The transverse-field Ising model on a polyhedron of 10 triangles and 4 quadrilaterals, at Γ = 1

With Pauli matrices on 11 sites, H = C − Γ Σ Xᵢ and C = Σ J ZᵢZⱼ over 23 bonds:
J = 1 on the path 1–2–…–11, 1–6, 1–10, 2–5, 2–11, 3–9, 4–6, 4–7, 4–9, 6–8, 6–10, 7–9, 8–10, 9–11
Bound the lowest energy E₀.

Bounds are rounded outwards (lower ones down, upper ones up), and the values g(b) are rounded down before they are summed. Errors come from the printed bounds.

C is least, −13, in 2 configurations, such as {2,4,6,9,10} down, which frustrates 4–6, 4–9, 6–10, 7–8, 9–10. So −13 − 11×1 = −24 ≤ E₀ ≤ −13. Give each site half of its bonds' energy, of size at most ½Σ|J|. Xᵢ anticommutes with that, so E₀ ≥ −4×√(1² + 1.5²) − 3×√(1² + 2²) − 2×√(1² + 2.5²) − 2×√(1² + 3²) ≥ −25.630. That ignores frustration. Sharing out only 0.3C, and bounding the rest by C's minimum, E₀ ≥ −0.7×13 − 4×√(1² + 0.45²) − 3×√(1² + 0.6²) − 2×√(1² + 0.75²) − 2×√(1² + 0.9²) ≥ −22.176.

No off-diagonal element is positive, so E₀ ≥ min Hψ/ψ over configurations, for any ψ > 0 (Barta). Take ψ = r^(C/2) with r = 0.74. If flipping site i raises C by 2bᵢ, then Hψ/ψ = Σ g(bᵢ) with g(b) = −b/2 − 0.74ᵇ, which is at least −3.165 at b = 6, −2.722 at 5, −2.3 at 4, −1.906 at 3, −1.548 at 2, −1.24 at 1, −1 at 0, −0.852 at −1, −0.827 at −2, −0.968 at −3, −1.335 at −4, −2.007 at −5, −3.09 at −6. The worst configuration at each value of C:
C | configurations | down spins of the worst | Hψ/ψ
−13 | 2 | {2,4,6,9,10} | g(4) + 4g(3) + 4g(2) + 2g(1) ≥ −18.596
−11 | 8 | {2,4,6,9} | 3g(4) + 2g(3) + g(2) + 3g(1) + g(0) + g(−1) ≥ −17.832
−9 | 52 | {2,6,9} | 2g(6) + g(4) + 4g(1) + 2g(0) + 2g(−1) ≥ −17.294
−7 | 124 | {1,3,5,7,8} | 3g(3) + 4g(2) + g(1) + g(0) + g(−1) + g(−3) ≥ −15.97
−5 | 210 | {2,4,10} | 2g(5) + g(4) + 4g(1) + 4g(−2) ≥ −16.012
−3 | 348 | {2,4,6} | 2g(4) + 2g(3) + 2g(1) + g(0) + g(−1) + g(−2) + g(−3) + g(−4) ≥ −15.874
−1 | 370 | {2,4,6…10} | g(4) + 4g(3) + 2g(−1) + 2g(−2) + 2g(−4) ≥ −15.952
1 | 272 | {2,4,7} | g(4) + g(3) + g(2) + 2g(1) + 2g(−1) + 3g(−2) + g(−5) ≥ −14.426
3 | 262 | {2,6} | g(6) + g(4) + 2g(1) + 2g(−1) + 2g(−2) + 2g(−3) + g(−6) ≥ −16.329
5 | 208 | {2,4} | g(5) + g(4) + 2g(1) + 2g(−1) + g(−2) + 3g(−4) + g(−5) ≥ −16.045
7 | 82 | {2,7} | 2g(4) + 4g(−1) + g(−2) + g(−3) + 2g(−4) + g(−5) ≥ −14.48
9 | 44 | {3,7} | g(4) + g(3) + g(−1) + 3g(−2) + 3g(−3) + g(−4) + g(−5) ≥ −13.785
11 | 38 | {1,5} | 2g(3) + g(0) + g(−2) + 4g(−3) + 2g(−4) + g(−6) ≥ −15.271
13 | 12 | {1,2} | g(2) + g(1) + 3g(−1) + g(−3) + 3g(−4) + g(−5) + g(−6) ≥ −15.414
15 | 6 | {2} | g(4) + 4g(−1) + 2g(−4) + 2g(−5) + 2g(−6) ≥ −18.572
17 | 8 | {1} | g(3) + g(−2) + 4g(−3) + 3g(−4) + g(−5) + g(−6) ≥ −15.707
23 | 2 | {} | 4g(−3) + 3g(−4) + 2g(−5) + 2g(−6) ≥ −18.071
So Barta's bound is E₀ ≥ −18.596.

The eigenvector certifies −15.95932 ≤ E₀ ≤ −15.95931. It has mean X ≈ 0.56, and weight ≈ 0.32 on the 2 minima of C. Optimized Barta and Rayleigh bounds, with sizes counted after symmetry, and errors from that upper end relative to the 2.95931 that it gains below −13:
  log ψ ∝ C (1 parameter): −18.590 (89%) and −15.332 (21%)
  a weight per bond (7 parameters): −17.317 (46%) and −15.697 (8.9%)
  + ZᵢZⱼ at distance 2 (19 parameters, 0.1 s): −16.216 (8.7%) and −15.910 (1.7%)
  + all ZᵢZⱼ (20 parameters): −16.199 (8.1%) and −15.915 (1.5%)
  + any function of each bᵢ (32 parameters, 0.2 s): −16.089 (4.4%) and −15.938 (0.72%)
Minimizing ⟨H⟩ subject only to ⟨O†O⟩ ≥ 0 needs no enumeration. It gives −16.669 (24%; 65 moments) with O spanned by 1 and single Paulis, −16.653 (23%; 165 moments) with bond ZZ too and −16.020 (2.1%; 1205 moments, 3 s) with all bond strings.

The two simple lower bounds at other fields, each retuned, with wC shared out among the sites and the rest bounded by C's minimum:
Γ | w | anticommutation ≥ | r | Barta ≥ | E₀ ≤
0.25 | 0.1 | −15.32 | 0.573 | −13.83 | −13.17
3 | 0.95 | −40.52 | 0.8698 | −36.92 | −34.67
10 | 1 | −112.54 | 0.9536 | −111.43 | −110.54